Zero-point isotope shift between ¹⁹⁷Au⁷⁹Br and ¹⁹⁷Au⁸¹Br

The ¹Σ⁺ state of ¹⁹⁷Au⁷⁹Br, not rotating, is modelled in cm⁻¹ on the whole line by

H = −0.673189 d²/dx² + V, V = 23790y² − 500y³ + 1300y⁴ − 500y⁵, y = 1 − e⁻ˣ < 1.

Here x = 1.5(r − 2.358) for a bond length r in Å, and the reduced mass 56.3433 u gives the kinetic coefficient K = 0.673189. V was fitted to CCSD(T)/def2-TZVPP energies from 2.19 to 2.65 Å (rms error 0.6 cm⁻¹ about its unrounded minimum) and made to keep a single well outside that range; the rounded numbers define H.

For ¹⁹⁷Au⁸¹Br (reduced mass 57.3544 u) V is the same and K = 0.661321. With E(K) the lowest eigenvalue, bound Δ = E(0.673189) − E(0.661321), and the rms spread of r in ¹⁹⁷Au⁷⁹Br. All claims are about this model, not about experiment.

Bounds, including derived ones and any figure marked "at least", are rounded outwards (lower ones down, upper ones up). Percentages of Δ come from the printed bounds, and ⟨V⟩ is the printed upper bound less the kinetic energy.

Sturm's theorem gives V ≥ 23737y², a Morse curve, so at each K used below

E(K) ≥ √(23737K) − K/4.

This is 126.241 for ¹⁹⁷Au⁷⁹Br and 125.125 for ¹⁹⁷Au⁸¹Br. The state exp(−px − be⁻ˣ) has kinetic energy Kp/2. For ¹⁹⁷Au⁷⁹Br, p = 187.48 and b = 188 give 63.104737 and ⟨V⟩ ≈ 63.301893, so E ≤ 126.406630, with energy variance 0.04410. For ¹⁹⁷Au⁸¹Br, p = 189.28 and b = 189.8 give 62.587419 and ⟨V⟩ ≈ 62.701272, so E ≤ 125.288691, with energy variance 0.03744. From V ≥ 23700y², the next levels are at least 377.4 and 374. Temple's inequality subtracts 0.04410/250.99 and 0.03744/248.71, leaving the lower bounds 126.406453 and 125.288540.

Subtracting gives 0.95 ≤ Δ ≤ 1.29 with the Morse bound. But H is linear in K, so E(K) is concave, and the slope Δ/0.011868 lies between those of chords reaching a distance h further out on either side, to fictitious masses. Errors in E are then multiplied by 0.011868/h, while curvature costs more as h grows. With h = 0.1, the Morse formula gives E(0.773189) ≥ 135.28 and E(0.561321) ≥ 115.289, so

(135.28 − 126.40663)/0.1 ≤ Δ/0.011868 ≤ (125.288691 − 115.289)/0.1, or 1.05 ≤ Δ ≤ 1.19.

The table repeats this with three grades of bound on E, each also calculated at the fictitious masses. The last multiplies the trial state by a sextic in y (6 ms per mass), which gives [126.4065655, 126.4065656] and [125.2886353, 125.2886354] for the two real ones.

Δ from | Morse | Temple | Temple, 7 functions
subtraction | [0.95, 1.29] | [1.11776, 1.11809] | [1.1179301, 1.1179303]
h = 0.3 | [1.00, 1.30] | [1.01, 1.30] | [1.01, 1.30]
h = 0.1 | [1.05, 1.19] | [1.074, 1.170] | [1.074, 1.170]
h = 0.03 | [1.03, 1.20] | [1.100, 1.137] | [1.100, 1.136]
h = 0.007 | [0.82, 1.41] | [1.109, 1.127] | [1.110, 1.126]
h = 0.001 | [−0.9, 3.1] | [1.110, 1.126] | [1.112, 1.124]

With the Morse bound, chords at h = 0.1 narrow the width from 30% of Δ to 13%. With Temple's, subtraction (0.030% of Δ) beats the best chords (1.4%, at h = 0.001). With 7 functions, subtraction (1.8×10⁻⁵% of Δ) beats the best chords (1.1%, at h = 0.001). The table's best ends give 1.1179301 ≤ Δ ≤ 1.1179303 cm⁻¹. The harmonic rule √23790·(√0.673189 − √0.661321) = 1.120477 is too high by at least 0.0025; less the Morse term 0.011868/4 it is 1.117510, too low by at least 0.00041.

The slope dE/dK is ⟨−d²/dx²⟩. Chords to K = 0.673189 ± 0.0007, with 11 functions, put it between 93.754 and 93.804, so Heisenberg's inequality gives Var x ≥ 1/(4·93.804). In the other direction, the sum rule Σₙ(Eₙ − E₀)|x₀ₙ|² = 0.673189 gives Var x ≤ 0.673189/(E₁ − E₀). From V ≥ 23700y², E₂ ≥ 627, and Lehmann's method with 10 functions proves E₁ − E₀ ≥ 251.821. Dividing by the scale 1.5 Å⁻¹, the rms spread of r in ¹⁹⁷Au⁷⁹Br lies in [3.4416, 3.4470] pm. A grid solution has 3.4445 pm, with 0.28% of the sum rule beyond n = 1 (both uncertified). The harmonic value 3.43819 pm is too low by at least 0.0034 pm.

Gaps and ratios use the printed bounds unless stated. Intermediate decimals and uncertified values are each rounded from full precision.